Cutting a C₁₃H₁₃ cation with one hexagon into fragments: lower bounds in the extended Hubbard model

The neutral parent is C₁₃H₁₃, with the SMILES [CH2]c1ccc(C(=C)C=CC=C)cc1. Its 13 carbons, numbered in that order, have one π orbital each, and the 13 bonds are 1–2–…–7, 8–9–10–11, 12–13, 2–13, 5–12 and 6–8. The Hamiltonian is H = −t Σ hᵢⱼ + U Σ nᵢ↑nᵢ↓ + V Σ (nᵢ − 1)(nⱼ − 1), where hᵢⱼ = Σσ (c†ᵢσ cⱼσ + h.c.) hops along a bond. Here t = 1, U = 4 and V = 1 on the bonds, so energies are in units of t.

We bound E₀, the lowest energy of this finite lattice model with 12 π electrons, using interacting pieces of at most six atoms.

Bounds are rounded outwards (lower ones down, upper ones up). Gaps and percentages come from the printed numbers.

From above, the best determinant found, with Sᶻ = 1, gives −8.407 and a matrix-product state of bond dimension 200 gives E₀ ≤ −9.934, with a hopping energy of −14.0. For a lower bound, put xᵢ = nᵢ − 1 and qᵢ = xᵢ²/2. Since Σxᵢ = −1, the on-site terms equal 4Σqᵢ − 2, and any multiple μ(Σxᵢ + 1) can be subtracted. If H is cut into pieces, E₀ is at least the sum of their lowest eigenvalues, each taken over all electron numbers N and spins S (Anderson's bound).

Start with the bonds. Each term is shared equally among those of the 13 pieces that contain it. Here μ = −2.4, which leaves a constant of 0.4. Like pieces share a row.

piece | how many | N, S | energy ≥
−h₁₂ + 4q₁ + (4/3)q₂ + 2.4x₁ + 0.8x₂ + x₁x₂ | 2 | 2, 0 | −1.607
−h₂₃ + (4/3)q₂ + 2q₃ + 0.8x₂ + 1.2x₃ + x₂x₃ | 5 | 2, 0 | −1.723
−h₃₄ + 2(q₃ + q₄) + 1.2(x₃ + x₄) + x₃x₄ | 4 | 2, 0 | −1.562
−h₅₆ + (4/3)(q₅ + q₆) + 0.8(x₅ + x₆) + x₅x₆ | 1 | 2, 0 | −1.841
−h₁₀,₁₁ + 2q₁₀ + 4q₁₁ + 1.2x₁₀ + 2.4x₁₁ + x₁₀x₁₁ | 1 | 2, 0 | −1.363

So E₀ ≥ 0.4 − 2×1.607 − 5×1.723 − 4×1.562 − 1.841 − 1.363 = −20.881. The pieces' ground states disagree: ⟨q₃⟩ is 0.189 in {3, 4} but 0.216 in {2, 3} (the symmetry-averaged trial state has 0.159). Moving a little of a term to the piece where it contributes the higher energy raises the sum.

The next table tunes the shares, then adds a free-electron piece that spans the whole graph (its minimum is −Σ|one-electron levels|), and then lets overlapping pieces trade terms Sᵢ·Sⱼ, xᵢxⱼ and longer hops that cancel in the sum. Each entry has its own tuned μ. A piece that lies inside a larger one is dropped. A linking piece is a bond that those rings miss, with its neighbours if that makes at most six.

pieces | how many | atoms in each | equal | tuned | free piece | trades | gap/hopping energy | seconds
bonds | 13 | 2 | −20.85 | −20.46 | −14.50 | −14.50 | 33% | 1.5
stars (an atom and its neighbours) | 10 | 3–4 | −12.78 | −11.60 | −11.60 | −11.45 | 11% | 3.4
connected triples | 16 | 3 | −14.09 | −13.00 | −12.51 | −12.29 | 17% | 3.7
hexagons with linking pieces | 6 | 4–6 | −12.20 | −10.76 | −10.76 | −10.66 | 5.2% | 14
connected sets of four | 21 | 4 | −13.78 | −11.21 | −11.21 | −10.95 | 7.3% | 10
bonds with all their neighbours | 10 | 4–6 | −12.59 | −10.92 | −10.92 | −10.67 | 5.3% | 14

For the hexagons with linking pieces, the three steps remove 64%, 0% and 4% of the equal shares' gap.

Here is a whole certificate on the hexagons with linking pieces, with the shares from the column “tuned” rounded. Here μ = −1.2, which leaves a constant of −0.8. One piece is left with no terms. A piece's slack is its mean in the trial state less its bound.

piece | copies | N, S | energy ≥ | slack
−h₁₂ − 0.55(h₂₃ + h₂,₁₃) + 4q₁ + 2.95q₂ + 0.15(q₃ + q₁₃) + 1.2x₁ + 0.7x₂ + 0.05(x₃ + x₁₃) + x₁x₂ + 0.3(x₂x₃ + x₂x₁₃) | 1 | 4, 1 | −1.665 | 0.112
−0.45(h₂₃ + h₂,₁₃) − (h₃₄ + h₁₂,₁₃) − 0.8(h₄₅ + h₅,₁₂) + 1.05q₂ + 3.85(q₃ + q₁₃) + 3.8(q₄ + q₁₂) + 1.7q₅ + 0.5x₂ + 1.15(x₃ + x₄ + x₁₂ + x₁₃) + 0.65x₅ + 0.7(x₂x₃ + x₂x₁₃) + x₃x₄ + x₁₂x₁₃ + 0.75(x₄x₅ + x₅x₁₂) | 1 | 6, 0 | −3.458 | 0.254
−0.2(h₄₅ + h₅,₁₂) − 0.5h₅₆ − 0.3h₆₇ − 0.25h₆₈ + 0.2(q₄ + q₁₂) + 1.7q₅ + 1.45q₆ + 1.35q₇ + 0.25q₈ + 0.05(x₄ + x₁₂) + 0.4x₅ + 0.5x₆ + 0.45x₇ + 0.1x₈ + 0.25(x₄x₅ + x₅x₁₂ + x₆x₈) + 0.5x₅x₆ + 0.4x₆x₇ | 1 | 6, 0 | −1.068 | 0.197
−0.5h₅₆ − 0.7h₆₇ − 0.75h₆₈ − 0.35h₈₉ + 0.6q₅ + 2.55q₆ + 2.65q₇ + 2.7q₈ + 0.5q₉ + 0.15x₅ + 0.7x₆ + 0.75x₇ + 0.5x₈ + 0.3x₉ + 0.5x₅x₆ + 0.6x₆x₇ + 0.75x₆x₈ + 0.45x₈x₉ | 1 | 5, 1/2 | −1.694 | 0.193
−0.65h₈₉ − (h₉,₁₀ + h₁₀,₁₁) + 1.05q₈ + 3.5q₉ + 4(q₁₀ + q₁₁) + 0.6x₈ + 0.9x₉ + 1.2(x₁₀ + x₁₁) + 0.55x₈x₉ + x₉x₁₀ + x₁₀x₁₁ | 1 | 4, 0 | −2.109 | 0.103

So E₀ ≥ −0.8 − 1.665 − 3.458 − 1.068 − 1.694 − 2.109 = −10.794. The slacks add up to 0.859, which is this certificate's gap up to rounding, and 30% of that lies in the piece on {2, 3, 4, 5, 12, 13}. The best entry in the table of all the cuts gives −10.66 ≤ E₀ ≤ −9.934.